Boundary terms in a cluster bound for the infinite-U Hubbard model on the square lattice at n = 2/3

Spin-½ electrons move on an infinite two-dimensional lattice, and the operators c are projected so that no site is doubly occupied. The bond vectors, in the lattice basis, are (1,0), (0,1). Each site has four bonds.

  H = −Σ_bonds t T_ij,

with T_ij = Σ_σ (c†_iσ c_jσ + h.c.) and n_i = n_i↑ + n_i↓. Here t = 1. There are n = 2/3 electrons per site, and e is the ground-state energy per site.

Take the cluster 00 01 02 10 11 12, with sites numbered 1 to 6 in that order. Sites are named by position, so 10 is the site at (1,0). Which equalities between the means of equivalent operators raise its lower bound on e most, once the weights of H's own terms are optimized?

Bounds are rounded outwards (lower ones down, upper ones up). Gaps and percentages come from the printed numbers.

Averaging a ground state over the lattice's symmetries keeps its energy and gives equivalent terms equal means. So if a cluster operator h has the same total coefficient, for each type of term, as one cell of H − μ Σ n_i, then e − (2/3)μ = ⟨h⟩, which is at least the lowest level λ of h over all sectors of particle number and Sᶻ. Each bound has its own best μ, and a cluster's means refer to a mixture of the lowest states of h with the right density. The cluster has the bonds 12 14 23 25 36 45 56. Equal weights give
  h = −(2/7)(T_12 + T_14 + T_23 + T_25 + T_36 + T_45 + T_56) − μ[(1/6)(n_1 + n_2 + n_3 + n_4 + n_5 + n_6)],
and e ≥ −1.0474 at μ ≈ 1.67. The largest sector has 90 states. Some of the means that should agree are (uncertified)
  T_12 0.547, T_14 0.545, T_25 0.387;
  n_1 0.683, n_2 0.634.
The optimized weights, at μ = 1.67, round to
  h = −1.13(T_12 + T_23 + T_45 + T_56)/4 − 0.36(T_14 + T_36)/2 − 0.51 T_25 − 0.68(n_1 + n_3 + n_4 + n_6)/4 − 0.99(n_2 + n_5)/2.
With 0, 1, 2, … electrons the lowest levels are about 0.00, −1.19, −1.80, −2.05, −2.134, −2.08, −1.67. The proved minimum gives e ≥ −2.1345 + 1.67 × 2/3 ≥ −1.0212. A separate certificate, not shown, has less rounded coefficients, and its own minimum over all particle numbers gives −1.0210.

Upper bounds come from trial states. Uncorrelated sites, filled at random, have energy 0. A Fermi sea with one fixed spin direction on each site (a net spin of 0.33 per site) gives e ≤ −0.7500. Separate strips holding 7/8 of the bonds, in matrix-product states of bond dimension 50, give e ≤ −0.7146. A gap is the distance from a lower bound to −0.7500, relative to the energy 0.7500 gained over the uncorrelated sites.

If operators F and G are equivalent in the lattice, a multiple of F − G may be added to h, and the best one forces ⟨F⟩ = ⟨G⟩. Below, operators are averaged over the permutations generated by (1 3)(4 6) and (1 4)(2 5)(3 6). We write S_i for the spin at i and S_ij = ½ c†_i σ c_j + h.c. (σ being the Pauli matrices). For the five types of operator whose means disagree most, among simple ones on up to three orbitals, imposing just the most violated relation gives
  S_2·S_45 − S_2·S_14, with mean 0.075: e ≥ −1.0200;
  S_2·S_5 − S_1·S_2, with mean 0.048: e ≥ −1.0208;
  n_1 S_2·S_4 − n_2 S_1·S_5, with mean 0.033: e ≥ −1.0119;
  n_1 S_4·S_5 − n_2 S_4·S_5, with mean 0.020: e ≥ −1.0187;
  S_1·S_24 − S_2·S_15, with mean 0.016: e ≥ −1.0189.
Each step below makes such trials and keeps the best, reoptimizing all coefficients. An arrow is a translation, and ~ another symmetry.
step | F | G | their sites | ⟨F⟩, ⟨G⟩ before | both after | lower bound | its rise as a share of the starting gap
1 | n_1 S_2·S_4 | n_2 S_1·S_5 | 00 01 10 ~ 01 00 11 | 0.008, −0.025 | −0.011 | −1.0119 | 3.4%
2 | S_1·S_24 | S_2·S_15 | 00 01 10 ~ 01 00 11 | −0.125, −0.145 | −0.136 | −1.0080 | 1.4%
3 | n_1 S_4·S_5 | n_1 S_2·S_5 | 00 10 11 ~ 00 01 11 | −0.006, −0.055 | −0.026 | −1.0070 | 0.4%
4 | S_1·S_45 | S_2·S_14 | 00 10 11 ~ 01 00 10 | −0.063, −0.141 | −0.084 | −1.0003 | 2.5%
5 | S_2·S_45 | S_2·S_14 | 01 10 11 ~ 01 00 10 | −0.062, −0.084 | −0.072 | −0.9931 | 2.7%
6 | n_2 T_14 | n_1 T_45 | 01 00 10 ~ 00 10 11 | 0.375, 0.366 | 0.374 | −0.9918 | 0.5%
7 | n_2 T_45 | n_1 T_25 | 01 10 11 ~ 00 01 11 | 0.377, 0.372 | 0.372 | −0.9911 | 0.3%
8 | n_1 T_45 | n_1 T_25 | 00 10 11 ~ 00 01 11 | 0.375, 0.372 | 0.372 | −0.9909 | 0.1%
9 | S_2·S_45 | S_1·S_25 | 01 10 11 ~ 00 01 11 | −0.077, −0.080 | −0.078 | −0.9907 | 0.1%
10 | S_1·S_2 | S_1·S_4 | 00 01 ~ 00 10 | −0.052, −0.057 | −0.051 | −0.9905 | 0.1%

At step 2 the largest mismatch, 0.065 between S_1·S_45 and S_2·S_14, would have gained 0.0007, against 0.0039 for the one kept.

Optimizing the weights of H's terms imposes 3 relations and gives −1.0210. Whole families add to that:
family | more relations | lower bound | share of that gap closed
+ S_k·S_ij | 4 | −1.0037 | 6.4%
+ n_k S_i·S_j | 4 | −1.0078 | 4.9%
+ n_k T_ij | 4 | −1.0172 | 1.4%
+ S_i·S_j | 2 | −1.0204 | 0.2%
+ n_i n_j | 2 | −1.0207 | 0.1%
+ n_k n_i n_j | 1 | −1.0209 | 0.04%
+ the families on up to two orbitals together | 4 | −1.0203 | 0.3%
+ the families on up to three orbitals together | 17 | −0.9893 | 12%
The single families' largest mismatches at the optimized weights are S_2·S_45 −0.073 against S_2·S_14 −0.148; n_1 S_2·S_4 0.008 against n_2 S_1·S_5 −0.025; n_2 T_15 0.009 against n_1 T_24 −0.002; S_2·S_5 −0.042 against S_1·S_2 −0.090; n_1 n_2 0.383 against n_1 n_4 0.379; n_1 n_2 n_5 0.191 against n_1 n_2 n_4 0.188.
The last row took 0.2 s from a warm start, and the ten chosen relations reach 96% of its gain over their starting point.

Result: −0.9893 ≤ e ≤ −0.7500, a gap of 32%. The lower bound comes from adding the families on up to three orbitals together, by a separate certificate that is not shown.